Ground-state bootstrap of two coupled Kerr oscillators with one-photon driving

Bosonic modes a and b have, with no cut-off on the number of quanta,
  H = a†²a² − 4a†a + 0.5b†²b² − 3b†b − 0.25(b† + b) − 0.5(a†b + b†a).
Bound its lowest eigenvalue E₀ on both sides.

Bounds, including derived ones, are rounded outwards (lower ones down, upper ones up). Widths and growth factors come from the printed numbers.

Means are taken in a ground state, averaged over complex conjugation, so they are real. The equations of motion are
  [a, H] = 2a†a² − 4a − 0.5b
  [b, H] = b†b² − 0.5a − 3b − 0.25
Stationarity, ⟨[O, H]⟩ = 0, gives
  O = a: 2⟨a†a²⟩ − 4⟨a⟩ − 0.5⟨b⟩ = 0
  O = b: ⟨b†b²⟩ − 0.5⟨a⟩ − 3⟨b⟩ − 0.25 = 0
  O = a²: 4⟨a†a³⟩ − 6⟨a²⟩ − ⟨ab⟩ = 0
  O = a†b: −2⟨a†b†a²⟩ + ⟨b†²ab⟩ − 0.5⟨a†a⟩ + ⟨b†a⟩ + 0.5⟨b†b⟩ − 0.25⟨a⟩ = 0
  O = ab: 2⟨a†a²b⟩ + ⟨b†ab²⟩ − 0.5⟨a²⟩ − 7⟨ab⟩ − 0.5⟨b²⟩ − 0.25⟨a⟩ = 0
No operator lowers the ground energy, so ⟨O†[H, O]⟩ ≥ 0:
  O = a: −2⟨a†²a²⟩ + 4⟨a†a⟩ + 0.5⟨b†a⟩ ≥ 0
  O = a†: 2⟨a†²a²⟩ − 0.5⟨b†a⟩ − 4 ≥ 0
  O = b: −⟨b†²b²⟩ + 0.5⟨b†a⟩ + 3⟨b†b⟩ + 0.25⟨b⟩ ≥ 0
  O = b†: ⟨b†²b²⟩ − 0.5⟨b†a⟩ − ⟨b†b⟩ − 0.25⟨b⟩ − 3 ≥ 0
  O = a†a: 0.5⟨b†a⟩ ≥ 0
  O = a†b: 2⟨a†²b†a²b⟩ − ⟨a†b†²ab²⟩ + 0.5⟨a†b†a²⟩ + 3⟨a†b†ab⟩ − 0.5⟨b†²ab⟩ − ⟨b†²b²⟩ + 0.25⟨a†ab⟩ + 0.5⟨b†a⟩ − ⟨b†b⟩ + 0.25⟨b⟩ ≥ 0

For a short certificate, H equals −15.8 + v†Gv, where the positive pivots of G's Gaussian elimination show that it is a sum of squares:
  v = (b†b, a†a, b, a, b†, a†, 1), G = [0.5, 0, 0.1184, −0.117, −0.1184, 0.117, −1.972; 0, 1, −0.112, 0.1456, 0.112, −0.1456, −2.785; 0.1184, −0.112, 0.39528, −0.4484, 0, 0.00179, −0.2721; −0.117, 0.1456, −0.4484, 0.51204, −0.00179, 0, 0.1875; −0.1184, 0.112, 0, −0.00179, 0.04872, −0.0516, 0.1405; 0.117, −0.1456, 0.00179, 0, −0.0516, 0.05796, −0.0419; −1.972, −2.785, −0.2721, 0.1875, 0.1405, −0.0419, 15.69332], pivots ≈ 0.50, 1.0, 0.35, 0.0024, 0.0034, 0.0019, 0.12
So E₀ ≥ −15.8.

By themselves, squares O†O with O above degree 2 add nothing, since their leading terms can't cancel. They count in the rows that impose both ⟨O†O⟩ ≥ 0 and ⟨O†[H, O]⟩ ≥ 0. The table has the least and greatest ⟨H⟩ that the constraints allow, for all O up to a degree, from exactly checked semidefinite duals. The width between them is relative to 2.95, the best upper bound's gain over the best coherent state, whose energy is about −12.058.

constraints | free moments | lower | upper | width | seconds
squares only | 37 | −15.061 | none | — | 0.04
both, degree 2 | 51 | −15.055 | −7.94 | 2.4 | 0.1
both, degree 3 | 120 | −15.0125 | −14.70 | 0.11 | 2
both, degree 4 | 228 | −15.00797 | −14.996 | 0.0041 | 27

A trial state with 30 oscillator states a mode gives E₀ ≤ −15.00756. With constraints left out at degree 3, each bound's distance from the opposite end of the best interval, [−15.00797, −15.00756], grows by the factor in brackets:

restriction | lower | upper
O above degree 2 only annihilates | −15.051 (×8.8) | −8.01 (×23)
O above degree 2 has at most one creation operator | −15.028 (×4.1) | −8.60 (×21)
no O above degree 2 mixes modes | −15.028 (×4.1) | −13.35 (×5.4)
⟨O†[H, O]⟩ ≥ 0 only to degree 2, stationarity kept | −15.020 (×2.5) | −8.69 (×21)
⟨O†O⟩ only to degree 2 | −15.048 (×8.2) | −14.25 (×2.5)

With ⟨H⟩ at most the trial state's energy, the constraints bound other means, beside uncertified values.

mean of | certified at degree 3 | an optimum with squares only
a†a | [2.720, 2.739] | 2.73
b†b | [3.917, 3.936] | 3.93
a†²a² | [5.188, 5.273] | 5.19
a† + a | [2.429, 2.491] | 2.38
a†² + a² | [1.491, 1.536] | 1.30
a†b + b†a | [5.670, 5.726] | 5.67
a†b† + ab | [2.819, 2.896] | 2.56
a†b†ab | [10.305, 10.406] | 10.40

The best coherent state, rounded to a = 1.5 and b = 1.9, gives E₀ ≤ −12.051. On the Fock states |2, 4⟩, |2, 5⟩, |3, 3⟩, |3, 4⟩, |4, 3⟩,
  H = [−12, −0.25√5, −√3, 0, 0; −0.25√5, −11, 0, −0.5√15, 0; −√3, 0, −12, −0.5, 0; 0, −0.5√15, −0.5, −12, −2; 0, 0, 0, −2, −10],
and the vector (0.58, 0.65, 0.61, 1, 0.45) gives E₀ ≤ −14.46. The ratio ⟨a†²a²⟩/⟨a†a⟩² is in [0.691, 0.713], so the number distribution is narrower than Poisson's. The covariance of a†a and b†b is negative, in [−0.48, −0.24].